Moment hierarchy for the transverse-field Ising antiferromagnet on the triangle-decorated face-centred cubic lattice, J = (1, 1), h = 2.5

Spins 1/2 with Pauli matrices X, Y, Z sit on the infinite face-centred cubic lattice with an extra site joined to both ends of every bond. Its 3D cell has seven sites (A, B1 to B6), and A(1,0,0) is A shifted by (1,0,0) cells. Each cell's 18 bonds form two symmetry classes:
class 1, J₁ = 1: A–A(1,0,0), A–A(0,1,0), A–A(0,0,1), A–A(1,−1,0), A–A(1,0,1), A–A(0,1,1) (original bonds, making a connected net)
class 2, J₂ = 1: A–B1, A–B1(0,−1,−1), A–B2, A–B2(0,−1,0), A–B3, A–B3(−1,0,−1), A–B4, A–B4(−1,1,0), A–B5, A–B5(0,0,1), A–B6, A–B6(1,0,0) (making a connected net)
H = Σ J ZᵢZⱼ − h Σ Xᵢ counts each bond once, with h = 2.5. Bound the ground-state energy per site, e.

Bounds and proved ranges are rounded outwards (lower ends down, upper ends up). Gaps and percentages come from the printed numbers.

Let z₁, z₂ be the means of ⟨ZZ⟩ over each class and x(A), x(B) those of ⟨X⟩ over each letter's sites. Then e = (6/7)z₁ + (12/7)z₂ − (5/14)x(A) − (15/7)x(B). Squares give a first bound. Products are symmetrized, so that anticommuting strings cancel, and a string outside H is bounded by ±1.
Call A site 0 and A(1,0,0), A(−1,0,0), A(0,1,0), A(0,−1,0), A(0,0,1), A(0,0,−1), A(1,−1,0), A(−1,1,0), A(1,0,1), A(−1,0,−1), A(0,1,1), A(0,−1,−1), B1, B2, B3, B4, B5, B6, B2(0,−1,0), B5(0,0,1), B6(1,0,0), B1(0,−1,−1), B3(−1,0,−1), B4(−1,1,0) sites 1 to 24, with T₁ = Z₀Z₁+Z₀Z₂+Z₀Z₃+Z₀Z₄+Z₀Z₅+Z₀Z₆+Z₀Z₇+Z₀Z₈+Z₀Z₉+Z₀Z₁₀+Z₀Z₁₁+Z₀Z₁₂, T₂ = Z₀Z₁₃+Z₀Z₁₄+Z₀Z₁₅+Z₀Z₁₆+Z₀Z₁₇+Z₀Z₁₈+Z₀Z₁₉+Z₀Z₂₀+Z₀Z₂₁+Z₀Z₂₂+Z₀Z₂₃+Z₀Z₂₄ and T₃ = X₀. For V = −1.36 − 0.11 T₁ + T₃,
  0 ≤ V² = 1.8496 + 0.2992 T₁ − 2.72 T₃ + 0.0121 T₁² − 0.22 T₁T₃ + T₃².
On average T₁ = 12z₁, T₃ = x(A), T₁² ≤ 96 + 48z₁, T₁T₃ = 0 and T₃² = 1, so 4.1712 z₁ − 2.72 x(A) ≥ −4.0112.
Call B1 site 0 and A, A(0,1,1) sites 1 to 2, with T₁ = Z₀Z₁+Z₀Z₂ and T₂ = X₀. For V = −1.08 − 0.4 T₁ + T₂,
  0 ≤ V² = 1.1664 + 0.864 T₁ − 2.16 T₂ + 0.16 T₁² − 0.8 T₁T₂ + T₂².
On average T₁ = 2z₂, T₂ = x(B), T₁² = 2 + 2z₁, T₁T₂ = 0 and T₂² = 1, so 0.32 z₁ + 1.728 z₂ − 2.16 x(B) ≥ −2.4864.
Multiplying by 0.1294 and 0.9921 and adding gives e ≥ −2.98581 + R, with the remainder R = −0.00009 z₁ − 0.00007 z₂ − 0.00518 x(A) + 0.00008 x(B) (rounded away from zero). Since z₁ ≤ 1, z₂ ≤ 1, x(A) ≤ 1 and x(B) ≥ −1, R ≥ −0.00542. So e ≥ −2.9913.

Any state bounds e from above. These repeat a unit along the given cell vectors, perhaps with commuting or disjoint gates on top, so that interval arithmetic can evaluate them on the infinite lattice.
optimized unit | repeated by | e ≤
14 unentangled spins | (1,0,0) (1,−1,1) (0,1,1) | −2.6973
14 spins with 36 commuting gates exp(−iθSᶻSᶻ), one a bond, in local axes | (1,0,0) (1,−1,1) (0,1,1) | −2.7139
one 14-site cluster | (1,0,0) (1,−1,1) (0,1,1) | −2.7060
one 14-site cluster joined by two 4-site gates | (1,0,0) (1,−1,1) (0,1,1) | −2.7125

The matrix ⟨P†Q⟩ over any list of operators is positive semidefinite in every state. A ground state averaged over symmetries keeps its energy, so entries can be equated under translations and 48 point operations, and many vanish or coincide by spin symmetries and time reversal. Optimizing over the remaining entries, or moments, is a semidefinite program, whose dual certificate is verified in interval arithmetic. Lists are centred on A and B1, with 1 included, and reach is the sum of an operator's sites' distances from the centre, in bonds. For example, with A, A(1,0,0), B1, A(−1,0,0) as sites 0 to 3, the matrix's real part includes
P \ Q | Z₀ | Z₁ | Z₂ | Z₃ | iY₀
Z₀ | 1 | z₁ | z₂ | z₁ | x(A)
Z₁ | z₁ | 1 | ⟨Z₁Z₂⟩ | ⟨Z₁Z₃⟩ | 0
Z₂ | z₂ | ⟨Z₁Z₂⟩ | 1 | ⟨Z₁Z₂⟩ | 0
Z₃ | z₁ | ⟨Z₁Z₃⟩ | ⟨Z₁Z₂⟩ | 1 | 0
iY₀ | x(A) | 0 | 0 | 0 | 1

rung | operators added (how many at each centre) | moments | e ≥ | relative gap to −2.7139 | uncertified z₁, z₂, x(A), x(B) | seconds
1 | X, Y, Z to reach 1 (75+9); H's own bond strings to reach 1 (24+2) | 59 | −2.7943 | 3.0% | −0.23, −0.23, 0.61, 0.93 | 0.1
2 | H's own bond strings to reach 2 (60+3) | 111 | −2.7943 | 3.0% | −0.23, −0.23, 0.61, 0.93 | 0.1
3 | other Pauli strings on bonds to reach 1 (192+16) | 206 | −2.7628 | 1.8% | −0.21, −0.20, 0.63, 0.94 | 0.9
4 | X, Y, Z to reach 2 (525+129) | 1085 | −2.7461 | 1.2% | −0.20, −0.20, 0.60, 0.94 | 10

Starting from rung 3's −2.7628, each group of operators is either dropped or extended by one shell, and the extensions' gains were used to choose rung 4:
operators | e ≥ if dropped | next reach (how many) | moments | e ≥ if extended
X, Y, Z | −2.7655 | 2 (525+129) | 1085 | −2.7461
H's own bond strings | −2.7699 | 3 (276+47) | 742 | −2.7623
other Pauli strings on bonds | −2.7943 | 2 (480+24) | 839 | −2.7601
Dropping other Pauli strings on bonds costs most, 0.0315 or 64% of that rung's gap. Of the extensions that were run, that of X, Y, Z gains most, 0.0167 or 34% of that rung's gap.

Rung 4 raises the −2.9913 worked out above to −2.7461, with a separate certificate that isn't printed. So −2.7461 ≤ e ≤ −2.7139, which is 0.0166 to 0.0488 below the unentangled state's −2.6973. Minimizing and maximizing a mean under rung 3 and e ≤ −2.7139 bounds it too.
symmetry-averaged mean | rung 4, uncertified | best trial state | proved range
z₁ | −0.204 | −0.247 | −0.309 to −0.059
z₂ | −0.199 | −0.183 | −0.283 to −0.097
x(A) | 0.599 | 0.482 | not run
x(B) | 0.941 | 0.941 | 0.864 to 0.988
ZZ on A–B1(0,−1,0) (2 steps) | 0.133 | not run | −0.008 to 0.252
ZZ on A–B1(1,0,0) (2 steps) | −0.024 | not run | −0.277 to 0.234

At other values of h, rung 3 and a state with commuting gates, its repeating unit and angles chosen afresh for each row, give these bounds, beside the rung's uncertified means:
h | e ≥ | e ≤ | relative gap | z₁ | z₂ | x(A) | x(B) | ZZ on A–B1(0,−1,0)
1 | −1.5201 | −1.5069 | 0.88% | −0.30 | −0.31 | 0.30 | 0.81 | 0.28
1.5 | −1.9066 | −1.8834 | 1.2% | −0.27 | −0.27 | 0.40 | 0.87 | 0.23
2 | −2.3229 | −2.2871 | 1.6% | −0.24 | −0.23 | 0.52 | 0.91 | 0.18
3 | −3.2197 | −3.1619 | 1.8% | −0.18 | −0.17 | 0.72 | 0.96 | 0.11
3.5 | −3.6881 | −3.6365 | 1.4% | −0.16 | −0.14 | 0.78 | 0.97 | 0.08
4.5 | −4.6457 | −4.6120 | 0.73% | −0.12 | −0.11 | 0.86 | 0.98 | 0.05